Smearing bounds for a quantum plasma of three species

Point charges Z fill space on a rigid background of charge density −3/(4πr_s³), with Coulomb forces, in Hartree units. We bound the ground-state energy per particle, ε, at r_s = 0.1, 0.8, 5 and 20.

Species | Fixed share | Z | Mass | Statistics
A | 0.1 | 1 | 1 | Fermi, four flavours
B | 0.7 | 2 | 3 | Fermi, one flavour
C | 0.2 | 3 | 5 | Fermi, one flavour

Bounds are rounded outwards (lower ones down, upper ones up), and each species' trial energy is rounded up. Gaps come from the printed numbers.

Following Lieb and Narnhofer, smear each charge over a radius R, with a share Q(y) of it within yR. By Newton's theorem that lowers the repulsion, and with the self-energies Z²α/R added the electrostatic energy is positive. Here α = (1 + ∫₀¹Q²/y² dy)/2. The background costs ZβR²/(2r_s³) more, with β = ∫₀¹y² dQ. The best R = r_s∛(Zα/β) bounds the potential energy by −cZ^(5/3)/r_s, where c = (3/2)∛(α²β).

(a) The density ∝ y²(1 + 4y³) has Q = (2/7)y⁵ + (5/7)y⁸, so Q²/y² = (4/49)y⁸ + (20/49)y¹¹ + (25/49)y¹⁴. Then 2α = 1 + 4/441 + 5/147 + 5/147 = 475/441, and β = 10/49 + 4/7 = 38/49. So ∛(α/β) = 0.8855 and c ≤ 0.9123.

(b) The density ∝ (1 + 4y)(1 − y⁴)/y has Q = (21/46)y² + (28/23)y³ − (7/46)y⁶ − (12/23)y⁷, so Q²/y² = (441/2116)y² + (588/529)y³ + (784/529)y⁴ − (147/1058)y⁶ − (448/529)y⁷ − (672/529)y⁸ + (49/2116)y¹⁰ + (84/529)y¹¹ + (144/529)y¹². Then 2α = 1 + 147/2116 + 147/529 + 784/2645 − 21/1058 − 56/529 − 224/1587 + 49/23276 + 7/529 + 144/6877 = 1603546/1134705, and β = 21/92 + 84/115 − 21/184 − 28/69 = 1211/2760. So ∛(α/β) = 1.172 and c ≤ 0.9043.

(c) The density ∝ y(1 + 2y)(1 − y⁶) has Q = (55/81)y⁴ + (88/81)y⁵ − (22/81)y¹⁰ − (40/81)y¹¹, so Q²/y² = (3025/6561)y⁶ + (9680/6561)y⁷ + (7744/6561)y⁸ − (2420/6561)y¹² − (8272/6561)y¹³ − (7040/6561)y¹⁴ + (484/6561)y¹⁸ + (1760/6561)y¹⁹ + (1600/6561)y²⁰. Then 2α = 1 + 3025/45927 + 1210/6561 + 7744/59049 − 2420/85293 − 4136/45927 − 1408/19683 + 484/124659 + 88/6561 + 1600/137781 = 124595482/102095721, and β = 110/243 + 440/567 − 55/243 − 440/1053 = 12925/22113. So ∛(α/β) = 1.014 and c ≤ 0.9023.

The uniform ball has α = β = 3/5 and c = 9/10, the best of these. Here ⟨Z^(5/3)⟩ = 0.1 + 0.7 × 3.1748 + 0.2 × 6.2403 = 3.5704, which one radius for all would raise to ∛(⟨Z²⟩²⟨Z⟩) = ∛(4.7² × 2.1) = 3.5931. Ideal Fermi seas bound the kinetic energy by (0.1 × 0.091449 + 0.7 × 0.28108 + 0.2 × 0.073159)/r_s² = 0.22053/r_s². From above, fermions take the best of a Fermi sea, a polarized one and a polarized determinant of Gaussians on a bcc lattice. The species are either mixed but independent, or apart in neutral domains, and the table has each one's energy per particle.

r_s | 0.1 | 0.8 | 5 | 20
ε ≥, uniform balls of one radius | −10.29 | −3.698 | −0.6380 | −0.1612
ε ≥, (a) | −10.52 | −3.728 | −0.6427 | −0.1624
ε ≥, (b) | −10.24 | −3.692 | −0.6370 | −0.1609
ε ≥, (c) | −10.17 | −3.683 | −0.6355 | −0.1606
ε ≥, uniform balls with R ∝ ∛Z | −10.09 | −3.673 | −0.6339 | −0.1602
A mixed | 7.83 (sea) | −0.021 (sea) | −0.0357 (crystal) | −0.0125 (crystal)
B mixed | 12.10 (sea) | −1.714 (crystal) | −0.4074 (crystal) | −0.1130 (crystal)
C mixed | −17.34 (crystal) | −3.732 (crystal) | −0.6809 (crystal) | −0.1771 (crystal)
ε ≤, mixed | 5.79 | −1.948 | −0.4249 | −0.1157
A apart | 65.98 (sea) | 0.634 (sea) | −0.0452 (polarized) | −0.0280 (crystal)
B apart | 18.51 (sea) | −1.855 (crystal) | −0.4589 (crystal) | −0.1284 (crystal)
C apart | −19.15 (sea) | −5.358 (crystal) | −1.0140 (crystal) | −0.2665 (crystal)
ε ≤, apart | 15.73 | −2.306 | −0.5285 | −0.1459
best gap/(0.9⟨Z^(5/3)⟩/r_s) | 49% | 34% | 16% | 8.9%